Electrons at fillings 1/9, 3/10 and 1/2 of graphene's N = 1 Landau level, with Yukawa repulsion

Spin-polarized electrons on the infinite plane are confined to graphene's N = 1 Landau level, with ν particles per flux quantum. Lengths are in magnetic lengths ℓ, and energies in e²/ℓ. The pair potential is v(r) = exp(−r)/r, with transform v̂(k) = 2π/√(k² + 1). The level's form factor is F = 1 − (1/4)x, with x = k². We bound ε, the least interaction energy per particle less the uniform mean field, in this projected model.

Bounds are rounded outwards: lower ones and their terms down, and upper ones (the trial states' energies) up. Gaps and percentages come from the printed numbers.

The guiding centres Rⱼ have a structure factor s = ⟨|Σⱼ exp(ik·Rⱼ)|²⟩/N ≥ 0, averaged over angles and without the mean density's peak. Write x = k² and [f] = ∫s f exp(−x/2) dx. A particle has on average aₘ = 2ν − 2(−1)ᵐ + [Lₘ] ≥ 0 partners of relative angular momentum m, with Laguerre's Lₘ(x). The statistics make aₘ = 0 for even m. With U = (1 − (1/4)x)² v̂/(4π), ε = ε₀ + [U]/2, where ε₀ = −½∫U exp(−x/2) dx = −0.1813198, rounded down. Since s ≥ 0, any W ≤ U has [W] ≤ [U]. A certificate is a W whose moment the constraints bound from below. Interval arithmetic proves each inequality for all x > 0.

Those are the pair constraints. For three-fermion operators O, ⟨O†O + OO†⟩ ≥ 0 gives matrix conditions on the same unknowns. T2 is for a pair with odd m and a hole with angular momentum j about it, up to some m + j. Its diagonal is aₘ/4 + [ψ] ≥ 1, where ψ = 2(i!/(i + l)!) xˡ Lᵢ⁽ˡ⁾(x)² exp(−x/2), i = min(m, j) and l = |m − j|. T1 is for three particles, up to some total angular momentum, and starts with 3a₁ + a₃ ≥ 16 − 16/(3ν).

ν = 1/9.
W = 0.2431L₀ + 0.1154L₁ + 0.0569L₂ + 0.0172L₃ + 0.0059L₄ + 0.002L₅ = 0.4405 − 0.3144x + 0.1639x²/2 − 0.0608x³/6 + 0.0159x⁴/24 − 0.002x⁵/120 ≤ U

x | 0.5 | 1.1 | 2 | 4.9 | 7 | 12.9
U | 0.3126 | 0.1814 | 0.0722 | 0.0104 | 0.0994 | 0.6639
W | 0.3026 | 0.1813 | 0.0685 | 0.0102 | 0.0901 | 0.6612

So [W] = 0.3426 − 0.881ν + 0.1154a₁ + 0.0172a₃ + 0.002a₅, and ε ≥ −0.1813198 + 0.1223555 = −0.0589643.

ν = 3/10. Use T2 for m = 1 and j = 2, with ψ = x(2 − x)² exp(−x/2). The optimum with pair constraints alone violates it, with a₁/4 + [ψ] = 0.909.
W = 0.1904L₀ + 0.0853L₁ + 0.0321L₂ + 0.0029L₃ + 0.0116ψ = 0.3107 − 0.1582x + 0.0408x²/2 − 0.0029x³/6 + 0.0116ψ ≤ U

x | 0.5 | 1 | 2.2 | 4 | 6 | 11.6 | 15
U | 0.3126 | 0.1989 | 0.0566 | 0 | 0.0472 | 0.5085 | 0.9453
W | 0.2468 | 0.1795 | 0.0566 | −0.0015 | 0.0469 | 0.5037 | 0.9127

So [W] = 0.2802 − 0.6214ν + 0.0824a₁ + 0.0029a₃ + 0.0116(a₁/4 + [ψ] − 1), and ε ≥ −0.18132 + 0.04689 = −0.13443.

ν = 1/2. Use T2 for m = 1 and j = 4, with ψ = (1/12)x³(4 − x)² exp(−x/2). The optimum with pair constraints alone violates it, with a₁/4 + [ψ] = 0.572.
W = 0.2399L₀ + 0.1395L₁ + 0.0568L₂ + 0.0434L₃ + 0.0151L₄ − 0.0017L₆ + 0.0001L₇ + 0.0372ψ = 0.4931 − 0.4342x + 0.2542x²/2 − 0.0733x³/6 − 0.0069x⁴/24 + 0.0081x⁵/120 − 0.001x⁶/720 − 0.0001x⁷/5040 + 0.0372ψ ≤ U

x | 0.3 | 0.5 | 1 | 2 | 2.7 | 5.2 | 7 | 10
U | 0.3752 | 0.3126 | 0.1989 | 0.0722 | 0.0275 | 0.0181 | 0.0994 | 0.3392
W | 0.3749 | 0.3099 | 0.1905 | 0.0693 | 0.0274 | 0.0178 | 0.0447 | −0.3159

So [W] ≥ 0.02976 + 0.0001a₇ + 0.0372(a₁/4 + [ψ] − 1) + 0.0434(3a₁ + a₃ − 16/3), and ε ≥ −0.18132 + 0.01488 = −0.16644.

Upper bounds come from Hartree–Fock states. Uniform occupation gives νε₀, and each density wave adds its direct energy less its exchange. Laughlin's 1/p state has aₘ = 0 for m < p, so its energy is at most the largest that the constraints then allow. One crystal that converged poorly, and one with nearly the same aₘ as another, are left out.

State | ν = 1/9 | ν = 3/10 | ν = 1/2
uniform occupation | −0.020146 | −0.0543 | −0.0906
stripes | −0.049489 (period 5) | −0.1030 (period 4.1) | −0.1315 (period 3.9)
triangular Wigner crystal | −0.054920 | −0.1177 | −0.1358
Laughlin fluid | −0.052734 (1/9) | −0.1049 (1/3 with quasiholes) | –
triangular crystal of 2-particle bubbles | – | −0.0794 | −0.1275
triangular crystal of 3-particle bubbles | – | – | −0.1150
domains of Laughlin's 1/3 and 2/3 | – | – | −0.1137

Optimized lower bounds follow, first from the pair constraints up to a given m, and last with one group of them left out.

Constraints | ν = 1/9 | ν = 3/10 | ν = 1/2 | Time
s ≥ 0 alone | −0.181320 | −0.1814 | −0.1814 | –
m ≤ 1 | −0.134133 | −0.1668 | −0.1814 | 0.04 s
m ≤ 3 | −0.068070 | −0.1360 | −0.1814 | 0.04 s
m ≤ 5 | −0.058849 | −0.1355 | −0.1814 | 0.06 s
m ≤ 7 | −0.056365 | −0.1351 | −0.1774 | 0.06 s
m ≤ 11 | −0.055326 | −0.1350 | −0.1771 | 0.08 s
m ≤ 15 | −0.055239 | −0.1348 | −0.1771 | 0.1 s
m ≤ 19 | −0.055238 | −0.1348 | −0.1771 | 0.1 s
pairs and T1 to 15 | −0.055238 | −0.1348 | −0.1652 | 0.2 s
pairs and T2 to 4 | −0.055238 | −0.1341 | −0.1757 | 0.1 s
pairs and T2 to 10 | −0.055238 | −0.1304 | −0.1585 | 0.3 s
pairs and T1 to 15 and T2 to 16 | −0.055235 | −0.1298 | −0.1577 | 0.9 s
m ≤ 19 without the statistics' zeros | −0.055239 | −0.1351 | −0.1796 | –
m ≤ 19 without aₘ ≥ 0 | −0.174092 | −0.1757 | −0.1773 | –

With gaps relative to the best trial state's gain over uniform occupation:
At ν = 1/9, −0.055235 ≤ ε ≤ −0.054920 (0.91%); T1 and T2 close 0.94% of the gap that pairs leave.
At ν = 3/10, −0.1298 ≤ ε ≤ −0.1177 (19%); T1 and T2 close 29% of the gap that pairs leave.
At ν = 1/2, −0.1577 ≤ ε ≤ −0.1358 (48%); T1 and T2 close 47% of the gap that pairs leave.

The first amplitudes at the relaxations' optima are uncertified, and 0 means under 0.0005.

m | 1 | 3 | 5 | 7
pseudopotential Vₘ | 0.125 | 0.0237 | 0.00642 | 0.00238
ν = 1/9: aₘ with pair constraints | 0 | 0 | 0 | 0
with T1 and T2 | 0 | 0 | 0 | 0
in the best trial state | 0 | 0.0006 | 0.01 | 0.06
ν = 3/10: aₘ with pair constraints | 0 | 0 | 3.73 | 2.56
with T1 and T2 | 0 | 0.77 | 2.63 | 1.42
in the best trial state | 0.17 | 1.05 | 1.92 | 1.68
ν = 1/2: aₘ with pair constraints | 0.17 | 4.63 | 1.61 | 0
with T1 and T2 | 0.71 | 3.20 | 2.05 | 1.24
in the best trial state | 1.17 | 2.58 | 1.99 | 1.50